Is there a gap in a qutrit chain with the moves 11 ↔ 20 and 12 ↔ 21?

Each site of an infinite chain has the states |0⟩, |1⟩, |2⟩, and H = Σhᵢ, where hᵢ acts on 2 consecutive sites as P₁ + P₂, with orthogonal projectors on
P₁: |11⟩ − |20⟩
P₂: |12⟩ − 2|21⟩
Bound Δ, the infimum of the positive spectrum over all finite defects and domain walls between zero-energy states.

All bounds are rounded outwards (lower ones down, upper ones up). The percentage width comes from the printed bounds.

The moves conserve the count N(1) + 2N(2). Up to period 3, the repeating patterns on which no term acts are 0, 2, 01 and 001.

Upper bounds. H maps a finite defect in such patterns only to other shapes and positions of it, and any positive level among these is at least Δ (z is the Bloch phase per step, tried at ±1). A search of hundreds of defects for low levels gave these examples:
- …000 2 000… and …000 11 000… form a closed class, which stays in place. On it 2H = [[1,−1], [−1,1]]. Here there is 1 zero mode, and the next level is 1.
- …222 1 222… only hops, in steps of 1. On it 5H = 5 − 2z − 2z⁻¹. At z = 1 this is 1/5.
- …000 122 000… belongs to a closed class of 21 shapes, which stays in place. Here there is 1 zero mode, and the next level is at most 0.1466.
- …0101 22 0101… reaches 127 shapes. Keeping 3, 10, 40, 127 of them, always adding the narrowest neighbour (widths up to 3, 4, 6, 7), and minimizing ⟨H²⟩/⟨H⟩, which ignores zero modes, gives Δ ≤ 0.690, 0.363, 0.127, 0.113.

On 3 sites, h₁+h₂ splits the strings on which it acts into connected classes:
011 020 (and 2 more with this spectrum): [[1,−1], [−1,1]]/2, eigenvalues 0, 1
111 120 201 210: [[10,−5,−5,0], [−5,7,0,−4], [−5,0,5,0], [0,−4,0,8]]/10, characteristic polynomial x(x − 1)(20x² − 40x + 13), eigenvalues 0, (10 − √35)/10, 1, (10 + √35)/10
112 121 202 211 220: [[7,−4,−5,0,0], [−4,10,0,−4,0], [−5,0,5,0,0], [0,−4,0,13,−5], [0,0,0,−5,5]]/10, characteristic polynomial x(50x⁴ − 200x³ + 267x² − 134x + 19), eigenvalues 0, 0.230, 0.740, 1.26, 1.77
122 212 221: [[1,−2,0], [−2,5,−2], [0,−2,4]]/5, eigenvalues 0, 3/5, 7/5

A short certificate, checked exactly, is M = 0.24{h₁,h₂} + 0.48{h₂,h₃} + 0.28{h₃,h₄} + 0.5{h₁,h₃} + 0.5{h₂,h₄} + {h₁,h₄} + ΣᵢΣ_P aᵢ(P) Pᵢ ≥ 0, where h = ΣP:
projector | a₁, a₂, a₃, a₄ | 1 − Σa
P₁ | 0.06, 0.3, 0.41, 0.21 | 0.02
P₂ | 0.13, 0.38, 0.37, 0.1 | 0.02
The anticommutators have total weight 1 at each distance up to 3, as in H², and farther terms commute and have products ≥ 0. So the translates of M add up to at most H² − 0.02H, and Δ ≥ 0.02.

Lower bounds. Let εₘ be the least nonzero level of m consecutive terms with open ends. Terms more than 1 apart commute, so their products are ≥ 0, and ‖h‖ ≤ 1. Squaring the block and adding its translates, as Knabe did, then gives Δ ≥ (mεₘ − 1)/(m − 1), which no length below makes positive. More flexibly, a semidefinite program makes Σᵢⱼhᵢhⱼ/(m − |i − j|) − γΣhᵢ/m + Y⊗1 − 1⊗Y ≥ 0 on the block, where Y acts on the excited states of m − 1 terms, within each class of strings that they connect. Over all translates Y cancels and only distant products are missing, so H² ≥ γH and Δ ≥ γ.
m | largest matrix | εₘ ≥ | in the class of | unknowns in Y | γ | seconds
2 | 5 | 0.2302 | 112 | 2 | fails (≈ −0.43) | 0.02
3 | 12 | 0.1538 | 1112 | 22 | 0.0127 | 0.07
4 | 30 | 0.1302 | 11112 | 177 | 0.0751 | 0.2
5 | 76 | 0.1151 | 111112 | 1316 | 0.0793 | 2
6 | 196 | 0.1066 | 1111112 | – | not run | 0.2

What mattered at m = 5. Each version of that inequality is limited by a worst block state (uncertified), whose products at distance 0, 1, … add up to about the best γ, in units of its energy. With Y = 0 it has 9, 26, 28, 26, 11% of its energy on successive terms, whereas Y forces equal shares.
version | % of its energy in the leading parts of h | products by distance | γ
Y = 0 | P₂: 76, P₁: 24 | 1.000, −1.164, 0.084, 0.001, 0.0001 | none
no products beyond distance 1 | P₂: 66, P₁: 34 | 1.000, −1.090 | none
full | P₂: 76, P₁: 24 | 1.0000, −1.0027, 0.0795, 0.0020, 0.0005 | 0.0793

So 0.0793 ≤ Δ ≤ 0.113, a width of 30% of the upper bound.